Where are the electrons of Md²⁰⁺?

The mendelevium ion Md²⁰⁺ has 81 electrons and a fixed nucleus, with H = Σᵢ(−½∇ᵢ² − 101/rᵢ) + W (continuum, nonrelativistic, atomic units), where W sums 1/rᵢⱼ over 3240 pairs. Let n count the electrons within R of the nucleus. Bound ⟨n⟩ in an exact ground state, of energy E, for R = 0.02, 0.067, 0.17, 0.47 and 1.1 bohr.

Bounds are rounded outwards (lower ones down, upper ones up). The gap and percentages come from the printed numbers.

The Hartree–Fock determinant [Xe] 4f¹⁴ 5d¹⁰ 5f³ ⁴I° gives E ≤ −31902. So for any number t, a lower bound L on H + tn gives, in the ground state, t⟨n⟩ ≥ L − E ≥ L + 31902. Smearing the 81 electrons to Gaussians of width s lowers their repulsion, and their difference from a screening charge (charges q shaped like exp(−r²/a²)) has a positive Coulomb energy. Dropping that square gives Onsager's inequality W ≥ Σᵢu(rᵢ) − D, with u(r) = maxₛ[Σq erf(r/√(a² + s²))/r − 1/(√(2π)s)] and D = ΣΣqq′/√(π(a² + a′²)). That leaves independent electrons, whose lowest levels we add up. At t = 0, (q, a) = (3.2, 0.019), (13.1, 0.068), (33.1, 0.2), (31.5, 0.52) gives D ≤ 10967.69 (the unrounded sum of self-energies near 215, 1007, 2185, 761 and cross terms near 670, 595, 219, 2316, 888, 2112). At a few radii, with one term for each Gaussian and the smeared electron's self-energy last, adding the terms as rounded:

r | best s | u(r) | screened charge 101 − ru
0.01 | 0.011 | 154 + 213 + 186 + 68 − 36 = 585 | 95.2
0.03 | 0.016 | 97 + 199 + 185 + 68 − 25 = 524 | 85.3
0.1 | 0.034 | 32.0 + 122.8 + 170.2 + 67.4 − 11.7 = 380.7 | 62.9
0.3 | 0.082 | 10.7 + 43.7 + 104.9 + 60.9 − 4.9 = 215.3 | 36.4
1 | 0.33 | 3.20 + 13.10 + 33.09 + 30.82 − 1.21 = 79.00 | 22.0

Lower bounds on the filled levels of −½∇² − 101/r + u are 1s² −4530.61, 2s² −820.13, 2p⁶ −798.52, 3s² −227.58, 3p⁶ −216.34, 3d¹⁰ −194.75, 4s² −73.34, 4p⁶ −67.86, 4d¹⁰ −57.43, 4f¹⁴ −42.85, 5s² −28.68, 5p⁶ −26.32, 5d¹⁰ −21.98, 5f³ −16.44, so E ≥ −21405.74 − 10967.69 ≥ −32374. That gap, 472 or 1.5% of the upper bound's size, gets divided by t, so t can't be small, while a large t distorts the atom.

The term tn is a barrier of radius R for t > 0, which bounds the count from below, and a well for t < 0, which bounds it from above. The screening is refitted each time. The table has the best t tried from a round series, and, if that gives information, a smaller and a larger one.

R | t | L | count
0.02 | 1000 | −30430 | ≥ 1.4
0.02 | 2000 | −28677 | ≥ 1.6
0.02 | 5000 | −24831 | ≥ 1.4
0.02 | −1000 | −34528 | ≤ 2.7
0.02 | −2000 | −36933 | ≤ 2.6
0.02 | −5000 | −46439 | ≤ 3.0
0.067 | 200 | −30435 | ≥ 7.3
0.067 | 500 | −27874 | ≥ 8.0
0.067 | 1000 | −24777 | ≥ 7.1
0.067 | −200 | −34513 | ≤ 13.1
0.067 | −500 | −38172 | ≤ 12.6
0.067 | −1000 | −45608 | ≤ 13.8
0.17 | 70 | −30488 | ≥ 20.2
0.17 | 150 | −28531 | ≥ 22.4
0.17 | 300 | −25702 | ≥ 20.6
0.17 | −70 | −34437 | ≤ 36.3
0.17 | −150 | −37077 | ≤ 34.5
0.17 | −300 | −42856 | ≤ 36.6
0.47 | 20 | −31183 | ≥ 35.9
0.47 | 50 | −29540 | ≥ 47.2
0.47 | 100 | −27397 | ≥ 45.0
0.47 | −30 | −34258 | ≤ 78.6
0.47 | −70 | −37060 | ≤ 73.7
0.47 | −150 | −43311 | ≤ 76.1
1.1 | 20 | −30852 | ≥ 52.5
1.1 | 50 | −28977 | ≥ 58.5
1.1 | 100 | −26394 | ≥ 55.0
1.1 | −700 | −89057 | ≤ 81.7 (no information)

For the barrier of height 150 and radius 0.17, (q, a) = (2.8, 0.018), (10.3, 0.062), (34.3, 0.22), (33.4, 0.56) gives D ≤ 9549.50 and, per electron, the lower bounds 1s² −4436.14, 2s² −715.67, 2p⁶ −696.31, 3s² −174.71, 3p⁶ −156.90, 3d¹⁰ −119.74, 4s² −64.00, 4p⁶ −58.11, 4d¹⁰ −47.68, 4f¹⁴ −43.22, 5s² −26.70, 5p⁶ −24.37, 5d¹⁰ −20.43, 5f³ −16.42, so H + tn ≥ −18981.42 − 9549.50 ≥ −28531. Hence ⟨n⟩ ≥ (−28531 + 31902)/150 ≥ 22.4. Keeping the screening of t = 0 would give only 21.5.

For the well of depth 150 and radius 0.17, (q, a) = (3, 0.018), (10.5, 0.063), (35.8, 0.15), (31.5, 0.48) gives D ≤ 12605.95 and, per electron, the lower bounds 1s² −4627.62, 2s² −923.37, 2p⁶ −900.43, 3s² −305.54, 3p⁶ −300.66, 3d¹⁰ −290.52, 4s² −77.08, 4p⁶ −70.98, 4f¹⁴ −67.79, 4d¹⁰ −60.77, 5s² −29.35, 5p⁶ −26.92, 5d¹⁰ −23.00, 5f³ −19.53, so H + tn ≥ −24470.41 − 12605.95 ≥ −37077. Hence ⟨n⟩ ≤ (−37077 + 31902)/(−150) ≤ 34.5. Keeping the screening of t = 0 would give only 35.6.

Taking the best rows, and that the count lies between 0 and 81:

R | subshells with ⟨r⟩ < R | determinant's count | certified count | enclosed charge 101 − ⟨n⟩
0.02 | 1s | 2.0 | 1.6 to 2.6 | 98.4 to 99.4
0.067 | 1s 2s 2p | 10.1 | 8.0 to 12.6 | 88.4 to 93.0
0.17 | 1s 2s 2p 3s 3p 3d | 27.8 | 22.4 to 34.5 | 66.5 to 78.6
0.47 | 1s 2s 2p 3s 3p 3d 4s 4p 4d 4f | 60.2 | 47.2 to 73.7 | 27.3 to 53.8
1.1 | 1s 2s 2p 3s 3p 3d 4s 4p 4d 4f 5s 5p 5d 5f | 80.1 | 58.5 to 81.0 | 20.0 to 42.5

The intervals span 50%, 46%, 44%, 44% and 28% of the determinant's counts. On average at most 22.5 electrons lie beyond 1.1 bohr.